Two-sided bounds on the detachment energies of BS⁻

BS⁻ has a bond of 1.69 Å, with z pointing from B to S. Ĥ is the Coulomb Hamiltonian of 10 electrons (12 more are frozen) in 8 orbitals: 5σ² 6σ² 2π⁴ 7σ² of Hartree–Fock (RHF) in aug-cc-pVDZ, and the 3 virtual combinations closest to the STO-3G space. Its rounded integrals define a finite-basis problem, not the continuum one. Energies are in eV, with totals counted from E(RHF) = −422.223 Eh. The Fock levels are 5σ −19.77 (76% on S), 6σ −8.86 (67% on S), 2π −4.64 (83% on S), 7σ −3.09 (85% on B), 3π 12.17 (83% on B) and 8σ 22.34 (58% on B). Percentages are uncertified weights of orbitals on atoms and, below, of vectors in excitations i → a of the RHF determinant (only the largest are listed).

ψ is the lowest of 328 ¹A₁ states (in C₂v). Bound the vertical detachment energies I₁ ≤ I₂ ≤ …, counted within each symmetry, to ²A₁ and ²B₂ states of BS in the same orbitals, with trial spaces of up to n + 1 holes and n particles (1h, 2h1p, …) and sharp floors under higher levels. Bounds are rounded outwards. Widths are taken from the printed bounds; other table entries, intermediate steps and diagnostics use unrounded values.

As exceptions, the intervals for I + ε and comparisons between bounds come from the printed numbers. In the tables, the Ritz value θ₁ is an upper bound, and so is rounded up.

A converged Temple bound fixes ψ's energy at −1.4956. Counted from there, Ritz values θ_j are upper bounds on I_j. Let W be the Gram matrix of their residuals, with W₁₁ = σ₁². Let β_m be level m + 1, rounded down after an untimed diagonalization and proved by a Cholesky factorization, so that I_(m+1) ≥ β_m. If θ_m < β_m, the eigenvalues of the m×m matrix θ_j δ_jk − W_jk/√((β_m − θ_j)(β_m − θ_k)) are lower bounds on I₁ to I_m (Lehmann; Temple for m = 1).

²A₁ has 616 states, beginning with 86% 7σ hole, 56% 6σ hole, 92% 2π 7σ → 3π and 63% 2π 7σ → 3π, and β₁ = 7.68, β₂ = 8.02 and β₃ = 9.47. The bare 7σ hole has θ = 3.092 + 1.496, and 31% of its variance is from 2h1p terms; its largest part is 19% 2π² 7σ → 3π². At 4h3p, θ₁ = 2.191, θ₂ = 7.725, W₁₁ = 3.274, W₂₂ = 2.292 and |W₁₂| = 1.453. Temple gives I₁ ≥ 2.191 − 3.274/(7.68 − 2.191) ≈ 1.59. For m = 2 the diagonal is 2.191 − 3.274/5.829 = 1.63 and 7.725 − 2.292/0.295 = −0.04, and the coupling 1.453/√(5.829×0.295) = 1.11, so I₁ ≥ −0.61 and I₂ ≥ 2.18.
space | size | ms | θ₁ | σ₁ | I₁ ≥ (m = 1) | I₁ ≥ (m = 2) | I₁ ≥ (m = 3) | I₂ without β₁
1h | 3 | 1 | 4.59 | 7.77 | −14.95 | – | – | ≤ 10.36
2h1p | 26 | 1 | 3.51 | 7.06 | −8.44 | – | −58.40 | [−41.70, 8.81]
3h2p | 129 | 2 | 2.24 | 2.26 | 1.30 | −416 | −6.94 | [1.38, 8.00]
4h3p | 334 | 8 | 2.20 | 1.81 | 1.59 | −0.61 | 1.70 | [6.44, 7.73]
5h4p | 528 | 20 | 2.143 | 0.402 | 2.113 | 2.114 | 2.120 | [7.603, 7.689]
6h5p | 602 | 26 | 2.1409 | 0.0908 | 2.1393 | 2.1394 | 2.1396 | [7.6815, 7.6872]
At 5h4p, m = 3 is 1.3 times as tight as Temple. At 3h2p, m = 2 is 440 times looser than Temple.

²B₂ has 588 states, beginning with 93% 2π hole, 85% 7σ² → 3π, 79% 2π² → 3π and 65% 6σ 7σ → 3π, and β₁ = 8.14, β₂ = 12.75 and β₃ = 12.99. The bare 2π hole has θ = 4.641 + 1.496, and 19% of its variance is from 2h1p terms; its largest part is 13% 6σ 2π² → 3π 8σ. At 3h2p, Temple gives I₁ ≥ 4.655 − 2.528²/(8.14 − 4.655) ≈ 2.82.
space | size | ms | θ₁ | σ₁ | I₁ ≥ (m = 1) | I₁ ≥ (m = 2) | I₁ ≥ (m = 3)
1h | 1 | 0.9 | 6.14 | 7.05 | −18.68 | – | –
2h1p | 20 | 2 | 5.67 | 5.70 | −7.45 | −1.15 | –
3h2p | 117 | 3 | 4.66 | 2.53 | 2.82 | 2.89 | –
4h3p | 320 | 9 | 4.57 | 1.06 | 4.24 | 4.42 | −9.86
5h4p | 506 | 17 | 4.545 | 0.360 | 4.508 | 4.528 | 4.528
6h5p | 578 | 23 | 4.5428 | 0.0288 | 4.5425 | 4.5426 | 4.5426
At 4h3p, m = 2 is 2.2 times as tight as Temple. At 4h3p, m = 3 is 44 times looser than Temple.

The best bounds, including those from β, compare with Koopmans' theorem (ε is the Fock level, as rounded) as follows, for the distinct tabulated levels enclosed to within 2 eV:
state | largest part | I | width/I | Koopmans' −ε | I + ε
1 ²A₁ | 86% 7σ hole | [2.1396, 2.1409] | 0.061% | 3.09 | [−0.9504, −0.9491]
1 ²B₂ | 93% 2π hole | [4.5426, 4.5428] | 0.0044% | 4.64 | [−0.0974, −0.0972]
2 ²A₁ | 56% 6σ hole | [7.6815, 7.6872] | 0.074% | 8.86 | [−1.1785, −1.1728]